The order of levels in a Coulomb potential with a 1/r³ core in three dimensions

(a) A particle in three dimensions has H = −∇² + V with V = 1/r³ − 12/r (ħ²/2m = 1). Let E(n, ℓ) be the level with n radial nodes and angular momentum ℓ ≥ 0. Place E(1, 1) among the nodeless levels E(0, ℓ).
(b) As in (a), with V = 9/r³ − 12/r.

Bounds are rounded outwards (lower ones down, upper ones up). Percentages come from the rounded numbers as printed.

(a) Sector ℓ = 1. Writing ψ = rYf(r), with Y a spherical harmonic, makes f a radial function in 5 dimensions, with ∇²f = f″ + 4f′/r and weight r⁴. The Kratzer potential V₀ = 7/(4r²) − 205/(16r) has levels eₙ = −42025/(256(2n + 5)²). Since
  r³(V − V₀) = 13r²/16 − 7r/4 + 1 = (13/16)(r − 14/13)² + 3/52 ≥ 0
min–max gives E(1, 1) ≥ −42025/12544.

Take φ = r e^(−2r) and the orthogonal χ = (r − 7/4)φ. Matrix elements are taken as (g, Hh) = ∫(g′h′ + Vgh). Averaging over the normalized φ², ⟨rⁿ⁺¹⟩/⟨rⁿ⟩ = (n + 7)/4, so ⟨1/r³⟩ = 8/15, ⟨1/r²⟩ = 8/15, ⟨1/r⟩ = 2/3, ⟨r⟩ = 7/4 and ⟨r²⟩ = 7/2. Then
  (φ, Hφ) = ⟨4 − 16/r + 1/r² + 1/r³⟩ = 4 − 32/3 + 8/15 + 8/15 = −28/5
  (φ, Hχ) = ⟨4r − 25 + 30/r − 3/(4r²) − 7/(4r³)⟩ = 7 − 25 + 20 − 2/5 − 14/15 = 2/3
  (χ, Hχ) = ⟨4r² − 34r + 317/4 − 55/r − 7/(16r²) + 49/(16r³)⟩ = 14 − 119/2 + 317/4 − 110/3 − 7/30 + 49/30 = −91/60
  ‖χ‖² = ⟨r² − 7r/2 + 49/16⟩ = 7/2 − 49/8 + 49/16 = 7/16
The Ritz values solve (E + 28/5)(E + 52/15) = 64/63, so E(0, 1) ≤ −68/15 − √((16/15)² + 64/63) < −6.000 and E(1, 1) ≤ −68/15 + √((16/15)² + 64/63) < −3.065.

Sector ℓ = 2, where ψ = r²f(r) times a harmonic and the weight is r⁶. Take f = φ = √r·e^(−2r), so that f′/φ = 1/(2r) − 2. Averaging over the normalized φ², ⟨rⁿ⁺¹⟩/⟨rⁿ⟩ = (n + 8)/4, so ⟨1/r³⟩ = 32/105, ⟨1/r²⟩ = 8/21 and ⟨1/r⟩ = 4/7. Then
  kinetic = ⟨4 − 2/r + 1/(4r²)⟩ = 4 − 8/7 + 2/21 = 62/21
  potential = ⟨−12/r + 1/r³⟩ = −48/7 + 32/105 = −688/105
and E(0, 2) ≤ 62/21 − 688/105 = −18/5 = −3.6.

Sector ℓ = 3, where ψ = r³f(r) times a harmonic and the weight is r⁸. Here H ≥ inf U with U = V + div W − W² and div W = W′ + 8W/r. For W = 17/12,
  div W = 34/(3r) and W² = 289/144
  U = −289/144 − 2/(3r) + 1/r³
  r³(U + 107/48) = 2r³/9 − 2r²/3 + 1 = (r − 2)²(2r/9 + 2/9) + 1/9 ≥ 0
so E(0, 3) ≥ −107/48 > −2.230.

So E(0, 2) < E(1, 1) < E(0, 3), with −3.351 ≤ E(1, 1) ≤ −3.065, a width of 9.5% of its numerical height above E(0, 1). Numerically (uncertified), E(1, 1) ≈ −3.0769, E(0, 1) ≈ −6.0972, E(0, 2) ≈ −3.6008 and E(0, 3) ≈ −2.1764.

(b) Sector ℓ = 1. Writing ψ = rYf(r), with Y a spherical harmonic, makes f a radial function in 5 dimensions, with ∇²f = f″ + 4f′/r and weight r⁴. The Kratzer potential V₀ = 133/(16r²) − 55/(4r) has levels eₙ = −3025/(4(4n + 15)²). Since
  r³(V − V₀ + 1/12) = r³/12 + 7r²/4 − 133r/16 + 9 = (1/12)r(r − 2)² + (25/12)(r − 83/40)² + 23/768 ≥ 0
min–max gives E(1, 1) ≥ −3025/1444 − 1/12 = −2359/1083.

Take φ = r^(8/3) e^(−5r/3) and the orthogonal χ = (r − 31/10)φ. Averaging over the normalized φ², ⟨rⁿ⁺¹⟩/⟨rⁿ⟩ = (3n + 31)/10, so ⟨1/r³⟩ = 5/77, ⟨1/r²⟩ = 1/7, ⟨1/r⟩ = 5/14, ⟨r⟩ = 31/10 and ⟨r²⟩ = 527/50. Then
  (φ, Hφ) = ⟨25/9 − 188/(9r) + 64/(9r²) + 9/r³⟩ = 25/9 − 470/63 + 64/63 + 45/77 = −712/231
  (φ, Hχ) = ⟨25r/9 − 187/6 + 1118/(15r) − 587/(45r²) − 279/(10r³)⟩ = 155/18 − 187/6 + 559/21 − 587/315 − 279/154 = 299/770
  (χ, Hχ) = ⟨25r²/9 − 373r/9 + 10799/60 − 56782/(225r) + 2821/(225r²) + 8649/(100r³)⟩ = 527/18 − 11563/90 + 10799/60 − 28391/315 + 403/225 + 8649/1540 = −7467/3850
  ‖χ‖² = ⟨r² − 31r/5 + 961/100⟩ = 527/50 − 961/50 + 961/100 = 93/100
The Ritz values solve (E + 712/231)(E + 4978/2387) = 89401/551397, so E(0, 1) ≤ −18503/7161 − √((3569/7161)² + 89401/551397) < −3.224 and E(1, 1) ≤ −18503/7161 + √((3569/7161)² + 89401/551397) < −1.943.

Sector ℓ = 2, where ψ = r²f(r) times a harmonic and the weight is r⁶. Take f = φ = r^(5/2) e^(−2r), so that f′/φ = 5/(2r) − 2. Averaging over the normalized φ², ⟨rⁿ⁺¹⟩/⟨rⁿ⟩ = (n + 12)/4, so ⟨1/r³⟩ = 32/495, ⟨1/r²⟩ = 8/55 and ⟨1/r⟩ = 4/11. Then
  kinetic = ⟨4 − 10/r + 25/(4r²)⟩ = 4 − 40/11 + 10/11 = 14/11
  potential = ⟨−12/r + 9/r³⟩ = −48/11 + 32/55 = −208/55
and E(0, 2) ≤ 14/11 − 208/55 = −138/55 < −2.509.

Sector ℓ = 3, where ψ = r³f(r) times a harmonic and the weight is r⁸. Here H ≥ inf U with U = V + div W − W² and div W = W′ + 8W/r. For W = 5/4,
  div W = 10/r and W² = 25/16
  U = −25/16 − 2/r + 9/r³
  r³(U + 339/176) = 4r³/11 − 2r² + 9 = (r − 11/3)²(4r/11 + 2/3) + 1/27 ≥ 0
so E(0, 3) ≥ −339/176 > −1.927.

So E(0, 2) < E(1, 1) < E(0, 3), with −2.179 ≤ E(1, 1) ≤ −1.943, a width of 18% of its numerical height above E(0, 1). Numerically (uncertified), E(1, 1) ≈ −1.9480, E(0, 1) ≈ −3.2520, E(0, 2) ≈ −2.5153 and E(0, 3) ≈ −1.8233.